The four lowest ³S levels of Fe²²⁺, by Lehmann's method

Fe²²⁺ has four electrons around a clamped point nucleus of charge Z = 26. In the continuum, H = Σᵢ(pᵢ²/2 − 26/rᵢ) + Σᵢ<ⱼ 1/rᵢⱼ hartree. The sector ³S has spin 1, L = 0 and even parity, with multiplets at E₁ ≤ E₂ ≤ …. Enclose E₁, E₂, E₃ and E₄.

Bounds and ranges are rounded outwards (lower ends down, upper ends up), with c and η rounded up. Gaps and the last table's ranges come from the printed numbers.

For a large nuclear charge Z, first-order perturbation theory gives:
order as Z → ∞ | configuration | energy | at Z = 26
1 | 97.5% 1s²2s3s and 2.5% 1s²2p3p | −(85/72)Z² + 1.2900Z | −764.52
2 | 97.5% 1s²2p3p and 2.5% 1s²2s3s | −(85/72)Z² + 1.3992Z | −761.68
3 | 99.1% 1s²2s4s and 0.9% 1s²2p4p | −(37/32)Z² + 1.1839Z | −750.84
4 | 99.1% 1s²2p4p and 0.9% 1s²2s4s | −(37/32)Z² + 1.2702Z | −748.60
5 | 99.7% 1s²2s5s and 0.3% 1s²2p5p | −(229/200)Z² + 1.1297Z | −744.65

Lehmann's method needs a proved count of the ³S levels below some ρ. Bazley's inequality 1/r₁₂ ≥ P(P r₁₂ P)⁻¹P gives solvable Hamiltonians below H, where P projects on pairs from a set of hydrogenic and compact Slater-type orbitals. All omitted orbitals of each l are lowered to the first of them (marked ≥) and feel no repulsion, so the lowest state that uses one is infinitely degenerate, and caps every bound.
orbitals | states | cap (core + omitted orbitals) | E₁ ≥ | E₂ ≥ | E₃ ≥ | E₄ ≥ | E₅ ≥
no repulsion | – | – | −798.056 | −798.056 | −781.625 | −781.625 | −774.02
1s–5s, 2p–5p | 370 | ²S + ≥6s at −748.540 | −770.656 | −768.439 | −756.687 | −754.922 | −750.382
1s–5s, 2p–5p + 2 compact | 885 | ²S + ≥6s at −745.276 | −767.200 | −765.217 | −753.358 | −751.805 | −747.100
1s–5s, 2p–5p + 5 compact | 2250 | ²S + ≥6s at −744.504 | −766.274 | −764.091 | −752.516 | −750.782 | −746.305
1s–6s, 2p–5p + 9 compact | 6816 | ²P° + ≥6p at −742.602 | −765.861 | −763.552 | −752.117 | −750.297 | −745.882
1s–6s, 2p–5p + 25 compact | 84211 | ²P° + ≥6p at −742.242 | −765.469 | −763.031 | −751.728 | −749.792 | −745.516

From above, 550 Gaussians exp(−Σ aᵢⱼ rᵢ·rⱼ), projected on ³S, give E₁ ≤ −765.193, E₂ ≤ −762.592, E₃ ≤ −751.431 and E₄ ≤ −749.364. E₁ and E₂ are at least 2.1 apart; E₂ and E₃ are at least 10 apart; E₃ and E₄ are at least 1.6 apart; E₄ and E₅ are at least 3.8 apart. So exactly four levels lie below ρ = −745.516.

If (H − x)(H − ρ)/(H + c) is negative on a j-dimensional trial space, with H + c > 0, at least j levels lie between x and ρ. For normalized Ritz vectors ψᵢ with values Uᵢ, the inverse is needed only on Rᵢ = (H − Uᵢ)ψᵢ, and only from above (Goerisch). Split H into kinetic and potential energy, T + V. In this sector H ≥ −765.469, so a dilation gives 0.86T + V ≥ −765.469/0.86. Hence H + c ≥ 0.14(T + 400) for c = 947 ≥ 0.14 × 400 + 765.469/0.86. Heat kernels then give a matrix η ≥ ⟨Rᵢ,(T + 400)⁻¹Rⱼ⟩. As (ρ + c)/0.14 ≤ 1440, level i loses about 1440ηᵢᵢ/(ρ − Uᵢ) while that is well below the spacings. Otherwise a higher vector's loss can drag down the levels beneath it. The proved bounds solve the whole 4×4 problem, in ball arithmetic.
30 Gaussians (2.8 s): U = −763.970, −758.763, −750.062, −743.596. The last isn't below ρ, so this count gives no lower bound.
90 Gaussians (14 s): U = −765.078, −762.241, −751.275, −745.031. The last isn't below ρ, so this count gives no lower bound.
250 Gaussians (90 s):
  U₁ = −765.178, ‖R₁‖² = 16600, η₁₁ = 0.0151, proved E₁ ≥ −766.48
  U₂ = −762.562, ‖R₂‖² = 18300, η₂₂ = 0.0298, proved E₂ ≥ −765.82
  U₃ = −751.413, ‖R₃‖² = 17000, η₃₃ = 0.0190, proved E₃ ≥ −762.7
  U₄ = −749.323, ‖R₄‖² = 19200, η₄₄ = 0.0408, proved E₄ ≥ −755.84
550 Gaussians (500 s):
  U₁ = −765.193, ‖R₁‖² = 4540, η₁₁ = 0.00194, proved E₁ ≥ −765.336
  U₂ = −762.592, ‖R₂‖² = 8660, η₂₂ = 0.00502, proved E₂ ≥ −763.019
  U₃ = −751.431, ‖R₃‖² = 4880, η₃₃ = 0.00274, proved E₃ ≥ −752.194
  U₄ = −749.364, ‖R₄‖² = 8930, η₄₄ = 0.00725, proved E₄ ≥ −751.94

Lower bounds with 550 Gaussians, and gaps relative to binding energies of about 30.9, 28.3, 17.1 and 15.0:
method | E₁ | E₂ | E₃ | E₄
comparison Hamiltonian | −765.469 (0.89%) | −763.031 (1.6%) | −751.728 (1.7%) | −749.792 (2.9%)
Lehmann without the weight 1/(H + c) | −3072 (7500%) | −1578 (2900%) | −1272 (3000%) | −992 (1600%)
one vector, ρ = the next comparison level | −766.30 (3.6%) | −763.230 (2.3%) | −753.74 (14%) | −752.04 (18%)
one vector, ρ = the bound just proved for the level above | no bound | no bound | no bound | −752.04 (18%)
all four vectors together | −765.336 (0.46%) | −763.019 (1.5%) | −752.194 (4.5%) | −751.94 (17%)
For E₁, moving ρ from −763.031 to −745.516 by including the higher vectors narrows the gap by a factor of 7.7.

The ³S continuum starts at the lowest ²S level of Fe²³⁺, which a separate calculation puts in [−734.32, −734.31]. The best enclosures follow, with each binding energy also written as 264.5/ν². The last two columns are the trial states', and uncertified.
i | Eᵢ | Eᵢ − E₁ | binding | ν | ⟨Σrᵢ⟩ | repulsion
1 | [−765.336, −765.193] | 0 | [30.87, 31.03] | [2.9195, 2.9272] | 0.919 | 32.18
2 | [−763.019, −762.592] | [2.17, 2.75] | [28.27, 28.71] | [3.035, 3.059] | 0.858 | 34.53
3 | [−751.728, −751.431] | [13.46, 13.91] | [17.11, 17.42] | [3.896, 3.932] | 1.37 | 29.60
4 | [−749.792, −749.364] | [15.40, 15.98] | [15.04, 15.49] | [4.132, 4.194] | 1.31 | 31.48